Sharing the kinetic energy among the terms of the potential 0.5 ln r + √r in four dimensions

In the continuum in four dimensions, H = −∇² + V(r) (ħ = 1, mass ½), with V(r) = 0.5 ln r + √r. Bound the lowest level E for ℓ = 0, ℓ = 2 and ℓ = 4 by splitting H into two one-term problems. Errors, in brackets, are relative to the kinetic energy.

Bounds are rounded outwards (lower ones down, upper ones up), and the scaled levels ε are rounded down. Errors come from the printed numbers.

Give each term a share x of T = −∇². The lowest level of a sum is at least the sum of the lowest levels, which by scaling are 0.5[ε − ½ ln(0.5/x)] for 0.5 ln r and x^(1/5) ε for √r. Each ε is the level for coefficients of unit size. It depends on λ, where the centrifugal term is (λ² − ¼)/r². Validated node counts bound ε from below. The best shares make ⟨T⟩ equal in the pieces' own ground states. Next, λ²/r² can have its own shares y, so that a piece's kinetic part is proportional to x(−d²/dr² − 1/(4r²)) + yλ²/r², and its own λ is λ√(y/x). The best y make the pieces agree on ⟨1/r²⟩ too. Moments are uncertified, as is a piece's slack, which is its energy in the true state minus its lowest level. Errors are measured from the middle of the true level's interval.

For ℓ = 0, λ = 1, and the true level has 2.521622 < E < 2.521623, ⟨T⟩ ≈ 0.627 and ⟨1/r²⟩ ≈ 0.353. With ε = 1.38618 and 2.08626, equal shares give 0.6931 + 1.8162, or E ≥ 2.509 (2.0%), and ⟨T⟩ ≈ 0.500 and 0.726. Shares 0.399 and 0.601 give 0.636678 + 1.884271, or E ≥ 2.52094 (0.11%), with ⟨T⟩ ≈ 0.627 and 0.627, and ⟨1/r²⟩ ≈ 0.364 and 0.347. With both kinds of share:
term | x | y | own λ | ε | level | ⟨1/r²⟩ | share of slack
0.5 ln r | 0.37 | 0.422 | 1.0680 | 1.42486 | 0.637154 | 0.353 | 63%
√r | 0.63 | 0.578 | 0.95784 | 2.06667 | 1.884253 | 0.354 | 37%
This sums to E ≥ 2.52140 (0.035%), so y removes 67% of the error. The radial function exp(−½(r/b)²) has ⟨H⟩ ≈ 2/b² + 0.105696 + 0.5 ln b + 1.133√b. At b = 1.78 that is 0.6312 + 0.3940 + 1.5116, so E ≤ 2.537 (2.5%). The radial function exp(−½(r/b)^1.5) has ⟨H⟩ ≈ 1.038641/b² + 0.260589 + 0.5 ln b + 1.3292786√b. At b = 1.29 that is 0.624146 + 0.387910 + 1.509770, so E ≤ 2.52183 (0.033%).

For ℓ = 2, λ = 3, and the true level has 3.5709002 < E < 3.5709003, ⟨T⟩ ≈ 0.770 and ⟨1/r²⟩ ≈ 0.0680. With ε = 2.15784 and 2.81186, equal shares give 1.0789 + 2.4479, or E ≥ 3.526 (5.8%), and ⟨T⟩ ≈ 0.500 and 0.979. Shares 0.325 and 0.675 give 0.971224 + 2.599288, or E ≥ 3.57051 (0.051%), with ⟨T⟩ ≈ 0.769 and 0.770, and ⟨1/r²⟩ ≈ 0.0690 and 0.0676. With both kinds of share:
term | x | y | own λ | ε | level | ⟨1/r²⟩
0.5 ln r | 0.29 | 0.334 | 3.2196 | 2.21527 | 0.9714532 | 0.0681
√r | 0.71 | 0.666 | 2.9056 | 2.78369 | 2.5993966 | 0.0680
This sums to E ≥ 3.570849 (0.0067%), so y removes 87% of the error. The radial function r² exp(−½(r/b)^1.5) has ⟨H⟩ ≈ 1.6820772/b² + 0.525769 + 0.5 ln b + 1.710815√b. At b = 1.48 that is 0.767932 + 0.721790 + 2.081296, so E ≤ 3.57102 (0.016%).

For ℓ = 4, λ = 5, and the true level has 4.2683491 < E < 4.2683492, ⟨T⟩ ≈ 0.873 and ⟨1/r²⟩ ≈ 0.0302. With ε = 2.58871 and 3.33036, equal shares give 1.2944 + 2.8992, or E ≥ 4.193 (8.6%), and ⟨T⟩ ≈ 0.500 and 1.16. Shares 0.287 and 0.713 give 1.155574 + 3.112498, or E ≥ 4.26807 (0.032%), with ⟨T⟩ ≈ 0.871 and 0.873, and ⟨1/r²⟩ ≈ 0.0305 and 0.0301. With both kinds of share:
term | x | y | own λ | ε | level | ⟨1/r²⟩
0.5 ln r | 0.25 | 0.292 | 5.4037 | 2.657 | 1.1552132 | 0.0303
√r | 0.75 | 0.708 | 4.8580 | 3.29748 | 3.1131097 | 0.0302
This sums to E ≥ 4.268322 (0.0031%), so y removes 90% of the error. The radial function r⁴ exp(−½(r/b)^1.6) has ⟨H⟩ ≈ 2.864906/b² + 0.608362 + 0.5 ln b + 1.850072√b. At b = 1.81 that is 0.874487 + 0.905025 + 2.489017, so E ≤ 4.26853 (0.021%).